Euler–Rayleigh sums for a finite-range well in four dimensions

(a) A particle in four dimensions has H = p² − λv, with ħ = 1, v = 1/r + 1 for r < 1 and v = 0 beyond. Enclose the coupling λ₁ above which it has a negative level with angular momentum ℓ = 3. Also bound the next such coupling λ₂ with the same symmetry.
(b) As in (a), with v = 1/r + 3 in place of 1/r + 1.

Bounds are rounded outwards (lower ones down, upper ones up). Gaps and percentages come from the rounded numbers as printed.

(a) Writing ψ = r³Yf(r), with Y a spherical harmonic, makes f a radial function in 10 dimensions, with ∇²f = f″ + 9f′/r and weight r⁹. At zero energy f ∝ 1/r⁸ outside, so f′(1) = −8f(1). The regular solution of −∇²f = λvf is Σ(−λ)ᵏfₖ, with f₀ = 1, and each rⁿ in vfₖ puts rⁿ⁺²/((n + 2)(n + 10)) into fₖ₊₁. With cₖ = fₖ(1) + fₖ′(1)/8, Σ(−λ)ᵏcₖ is entire of order ½ and equals Π(1 − λ/λⱼ). Newton's identities give sₖ = Σλⱼ⁻ᵏ, and sₖ^(−1/k) < λ₁ < sₖ₋₁/sₖ.

Order 1:
  f₁ = r/9 + r²/20
  c₁ = 1/8 + 1/16 = 3/16
  s₁ = c₁ = 3/16
so λ₁ ≥ 5.3.

Order 2:
  f₂ = r²/180 + 29r³/5940 + r⁴/960
  c₂ = 1/144 + 29/4320 + 1/640 = 263/17280
  s₂ = c₁s₁ − 2c₂ = 9/256 − 263/8640 = 163/34560
so λ₁ ≥ 14.5 and λ₁ ≤ 39.8.

Order 3:
  f₃ = r³/5940 + 31r⁴/142560 + 563r⁵/6177600 + r⁶/80640
  c₃ = 1/4320 + 31/95040 + 563/3801600 + 1/46080 = 5531/7603200
  s₃ = c₁s₂ − c₂s₁ + 3c₃ = 163/184320 − 263/92160 + 5531/2534400 = 2159/10137600
so λ₁ ≥ 16.74 and λ₁ ≤ 22.15.

So 16.74 ≤ λ₁ ≤ 22.15, a gap of 31% of λ₁ itself. Numerically (uncertified) λ₁ ≈ 17.671. On the same scale the lower bounds 5.30, 14.50 and 16.74 miss it by 70%, 18% and 5.3%, and the upper bounds 39.80 and 22.15 by 125% and 25%.

Removing the first term from s₃, which works best, gives λ₂ ≥ (2159/10137600 − 1/22.15³)^(−1/3) ≥ 20.2, against about 35.2 (uncertified).

(b) Order 1:
  f₁ = r/9 + 3r²/20
  c₁ = 1/8 + 3/16 = 5/16
  s₁ = c₁ = 5/16
so λ₁ ≥ 3.2.

Order 2:
  f₂ = r²/180 + 29r³/1980 + 3r⁴/320
  c₂ = 1/144 + 29/1440 + 9/640 = 79/1920
  s₂ = c₁s₁ − 2c₂ = 25/256 − 79/960 = 59/3840
so λ₁ ≥ 8 and λ₁ ≤ 20.4.

Order 3:
  f₃ = r³/5940 + 31r⁴/47520 + 563r⁵/686400 + 3r⁶/8960
  c₃ = 1/4320 + 31/31680 + 563/422400 + 3/5120 = 23789/7603200
  s₃ = c₁s₂ − c₂s₁ + 3c₃ = 59/12288 − 79/6144 + 23789/2534400 = 13481/10137600
so λ₁ ≥ 9.09 and λ₁ ≤ 11.56.

So 9.09 ≤ λ₁ ≤ 11.56, a gap of 26% of λ₁ itself. Numerically (uncertified) λ₁ ≈ 9.483. On the same scale the lower bounds 3.20, 8.00 and 9.09 miss it by 66%, 16% and 4.1%, and the upper bounds 20.40 and 11.56 by 115% and 22%.

Removing the first term from s₃, which works best, gives λ₂ ≥ (13481/10137600 − 1/11.56³)^(−1/3) ≥ 11.3, against about 20.4 (uncertified).